Free energy of a sixteen-vertex model on the square lattice

Each edge of the infinite square lattice is empty (0) or carries a bond (1). A vertex has Boltzmann weight 3 with no bond, two bonds in line or three bonds; 2 with one bond or four bonds; 1 with two bonds at a right angle. Bound κ = lim Z^(1/N), where Z sums these weights on a rectangle of N vertices, with the outgoing edges free. The free energy per vertex is −kT ln κ.

Bounds are rounded outwards (lower ones down, upper ones up), and the gaps between them come from the printed numbers.

Let λₙ and μₙ be the growth factors of Z per row on an open strip and on a cylinder, with rows of n vertices. Building Z column by column instead uses a matrix S that is symmetric, because the weights are mirror symmetric. Rayleigh's principle for S, with half of a strip as trial vector, gives κ^(n−m) ≥ λₙ/λₘ for even m < n, and tr Sⁿ gives κⁿ ≤ μₙ for even n (Calkin–Wilf).

Each growth factor is the top eigenvalue of a transfer matrix T, in which a row stands for the n edges that lead to the next. Rows equivalent under spatial symmetry form one class. Entry (i, j) sums the weights of all rows of class j that can follow one of class i.

With no vertices a row is one free edge, so λ₀ = 2.
Strip of 1, on 0, 1: T = [10 7; 7 11], so λ₁ = (21 + √197)/2 ≈ 17.518.
Strip of 2, on 00, 01, 11: T = [50 70 25; 35 80 38; 25 76 61] maps (14, 15, 16) to (2150, 2298, 2466), so 2298/15 ≤ λ₂ ≤ 2466/16. Numerically, λ₂ ≈ 153.54.
Cylinder of 2, joined both ways round, on 00, 01, 11: T = [26 38 15; 19 42 18; 15 36 31] has the characteristic factor x³ − 99x² + 1605x − 5692, so μ₂ ≈ 79.775.
Strip of 3, on 000, 001, 010, 011, 101, 111: T = [250 350 175 250 123 90; 175 398 125 280 192 135; 175 250 275 380 90 131; 125 280 190 436 135 211; 123 384 90 270 303 207; 90 270 131 422 207 338] maps (13, 14, 14, 15, 15, 16) to (17635, 18837, 18771, 20146, 20142, 21627), so 18771/14 ≤ λ₃ ≤ 17635/13. Numerically, λ₃ ≈ 1346.0.
Cylinder of 3, on 000, 001, 011, 111: T = [126 267 195 50; 89 267 238 65; 65 238 283 105; 50 195 315 170] maps (49, 51, 54, 58) to (33221, 34600, 36695, 39265), so 39265/58 ≤ μ₃ ≤ 36695/54. Numerically, μ₃ ≈ 678.60.
Strip of 4, on 0000, 0001, 0010, 0011, 0101, 0110, 0111, 1001, 1011, 1111: T = [1250 1750 1750 1250 1230 625 900 613 880 325; 875 1988 1240 1390 1400 450 1000 962 1352 485; 875 1240 2000 1400 1410 950 1330 440 988 465; 625 1390 1400 1850 1338 655 1520 667 1550 750; 615 1400 1410 1338 1840 675 1500 685 1532 714; 625 900 1900 1310 1350 1525 2110 325 930 730; 450 1000 1330 1520 1500 1055 2420 485 1464 1169; 613 1924 880 1334 1370 325 970 1513 2086 730; 440 1352 988 1550 1532 465 1464 1043 2410 1149; 325 970 930 1500 1428 730 2338 730 2298 1873] maps (13, 14, 14, 15, 15, 15, 16, 15, 16, 17) to (155025, 165474, 164728, 176705, 176055, 176025, 188887, 176661, 188847, 202662), so 176025/15 ≤ λ₄ ≤ 155025/13. Numerically, λ₄ ≈ 11800.
Cylinder of 4, on 0000, 0001, 0011, 0101, 0111, 1111: T = [626 1756 1260 622 920 175; 439 1628 1408 708 1172 235; 315 1408 1592 670 1524 370; 311 1416 1340 934 1508 354; 230 1172 1524 754 1940 579; 175 940 1480 708 2316 943] maps (42, 44, 47, 47, 50, 54) to (247460, 260812, 277676, 276760, 296560, 318268), so 276760/47 ≤ μ₄ ≤ 296560/50. Numerically, μ₄ ≈ 5914.4.

Each eigenvalue lies between a Rayleigh quotient and the largest ratio (Tv)ᵢ/vᵢ of a positive vector (Collatz–Wielandt), and what follows uses those enclosures unrounded, or the exact values. The table takes the best m, and gives the least gap so far in ln κ over the estimated entropy, Δ ≈ 1.31 per vertex.
n | m | κ ≥ | κ ≤ | gap/Δ | time
1 | 0 | 8.7589 | – | – | <0.01 s
2 | 0 | 8.7619 | 8.9318 | 1.5% | <0.01 s
3 | 2 | 8.7662 | – | 1.4% | <0.01 s
4 | 2 | 8.7663 | 8.7696 | 0.029% | <0.01 s
5 | 4 | 8.7665 | – | 0.027% | <0.01 s
6 | 4 | 8.766517 | 8.766601 | 0.00073% | <0.01 s
7 | 6 | 8.766524 | – | 0.00067% | <0.01 s
8 | 6 | 8.7665243 | 8.7665268 | 2.2×10⁻⁵% | <0.01 s
9 | 8 | 8.7665246 | – | 1.9×10⁻⁵% | <0.01 s
10 | 8 | 8.766524613 | 8.766524686 | 6.4×10⁻⁷% | 0.01 s

Altogether 2.1709404465 ≤ ln κ ≤ 2.1709404549. With all weights raised to the powers 1 ∓ 0.0002, μ₁₀ gives κ ≤ 8.765014648 and κ ≤ 8.768035031. As ln κ is convex in that power, chords to κ ≥ 8.766524613 bound its slope, the mean log weight per vertex: 0.86128 ≤ ⟨ln w⟩ ≤ 0.86140. So the entropy has 1.30954 ≤ ln κ − ⟨ln w⟩ ≤ 1.30967.